Quantum Max Cut on a graph with 9 vertices and 16 edges

On 9 qubits, hᵢⱼ = (1 − SWAPᵢⱼ)/2 projects on a singlet. Bound the top eigenvalue λ of Σ hᵢⱼ over the 16 edges 1–2, 1–4, 1–6, 2–3, 2–8, 3–4, 3–7, 3–8, 4–5, 5–6, 5–8, 5–9, 6–7, 6–9, 7–8, 8–9.

Bounds are rounded outwards (lower ones down, upper ones up). Percentages come from the printed bounds, and the share of λ that the matching achieves is rounded down.

Any state's score bounds λ from below. A maximum cut, {1,3,5,7,9} | {2,4,6,8}, misses 2–8, 3–7, 5–9, and scores 13/2 as a product state. Singlets on the matching 1–6, 2–8, 3–7, 5–9 leave 1/4 on the other edges, and score 4 + 12/4 = 7.

From above, a star of d edges has Σh ≤ (d+1)/2, so the positive parts of 2⟨h⟩ − 1 form a fractional matching. Its dual, yᵢ + yⱼ ≥ 1 with y = 1/2 on every vertex, gives λ ≤ (16 + 4.5)/2 = 10.25.

Squares of Hermitian operators are nonnegative, and expand by h² = h and {hᵢⱼ, hᵢₖ} = (hᵢⱼ + hᵢₖ − hⱼₖ)/2.
  (2 − (h₁₂ + h₂₃ + h₂₈))² = 4 − 2(h₁₂ + h₂₃ + h₂₈) − 0.5(h₁₃ + h₁₈ + h₃₈), weight 15
  (2 − (h₁₄ + h₃₄ + h₄₅))² = 4 − 2(h₁₄ + h₃₄ + h₄₅) − 0.5(h₁₃ + h₁₅ + h₃₅), weight 15
  (5 − 2(h₁₆ + h₅₆ + h₆₇ + h₆₉))² = 25 − 10(h₁₆ + h₅₆ + h₆₇ + h₆₉) − 2(h₁₅ + h₁₇ + h₁₉ + h₅₇ + h₅₉ + h₇₉), weight 3
  (3 − 2(h₃₇ + h₃₈ + h₇₈))² = 9 − 6(h₃₇ + h₃₈ + h₇₈), weight 5
  (3 − 2(h₅₈ + h₅₉ + h₈₉))² = 9 − 6(h₅₈ + h₅₉ + h₈₉), weight 5
The weighted sum is ≥ 0, with constant 15×4 + 15×4 + 3×25 + 5×9 + 5×9 = 285. Dropping non-edges, each coefficient of −h should reach 30:
  1–2: 15×2 = 30
  1–4: 15×2 = 30
  1–6: 3×10 = 30
  2–3: 15×2 = 30
  2–8: 15×2 = 30
  3–4: 15×2 = 30
  3–7: 5×6 = 30
  3–8: 15×0.5 + 5×6 = 37.5
  4–5: 15×2 = 30
  5–6: 3×10 = 30
  5–8: 5×6 = 30
  5–9: 3×2 + 5×6 = 36
  6–7: 3×10 = 30
  6–9: 3×10 = 30
  7–8: 5×6 = 30
  8–9: 5×6 = 30
So λ ≤ 285/30 = 9.5.

Diagonalization certifies 8.56375 ≤ λ ≤ 8.56376. Measured from the lower end, the stars are 20% off and these squares 11%. At level k of a hierarchy, a semidefinite program finds the best sum of squares of degree-k polynomials in Paulis or swaps:
  Pauli level 1 (36 moments): λ ≤ 11.8830, 39% off
  swap level 1 (414 moments): λ ≤ 8.7773, 2.5% off
  Pauli level 2 (414 moments, 0.2 s): λ ≤ 8.6371, 0.86% off
  swap level 1 plus products of two edges (1543 moments, 4 s): λ ≤ 8.56376, <0.001% off

Uncertified ⟨h⟩ at swap level 1 (in brackets, the top eigenstate): 0.70 (0.64) on 1–2, 0.65 (0.70) on 1–4, 0.50 (0.48) on 1–6, 0.69 (0.79) on 2–3, 0.39 (0.28) on 2–8, 0.60 (0.63) on 3–4, 0.52 (0.33) on 3–7, 0.29 (0.29) on 3–8, 0.66 (0.59) on 4–5, 0.57 (0.65) on 5–6, 0.51 (0.58) on 5–8, 0.30 (0.05) on 5–9, 0.60 (0.58) on 6–7, 0.58 (0.61) on 6–9, 0.60 (0.66) on 7–8, 0.63 (0.67) on 8–9. The relaxation puts 12.215 on the 36 pairs within {1…9}, where a total spin ≥ 1/2 allows (9 − 1)(9 + 3)/8 = 12. That constraint alone gives 8.7247, closing 25% of the gap.

Total spin 9/2 scores 0. For each lower total spin S, the top eigenvalue, and its bound from swap level 1 with ⟨hS²⟩ = S(S+1)⟨h⟩ imposed:
  S = 7/2, irrep [8,1], dimension 9 − 1 = 8: 3.317; bound 3.318
  S = 5/2, irrep [7,2], dimension 36 − 9 = 27: 5.902; bound 6.000
  S = 3/2, irrep [6,3], dimension 84 − 36 = 48: 7.687; bound 7.829
  S = 1/2, irrep [5,4], dimension 126 − 84 = 42: 8.564; bound 8.713
Only S = 1/2 has a bound reaching λ.

By the printed squares alone, the matching achieves 7/9.5 ≥ 73.6% of λ.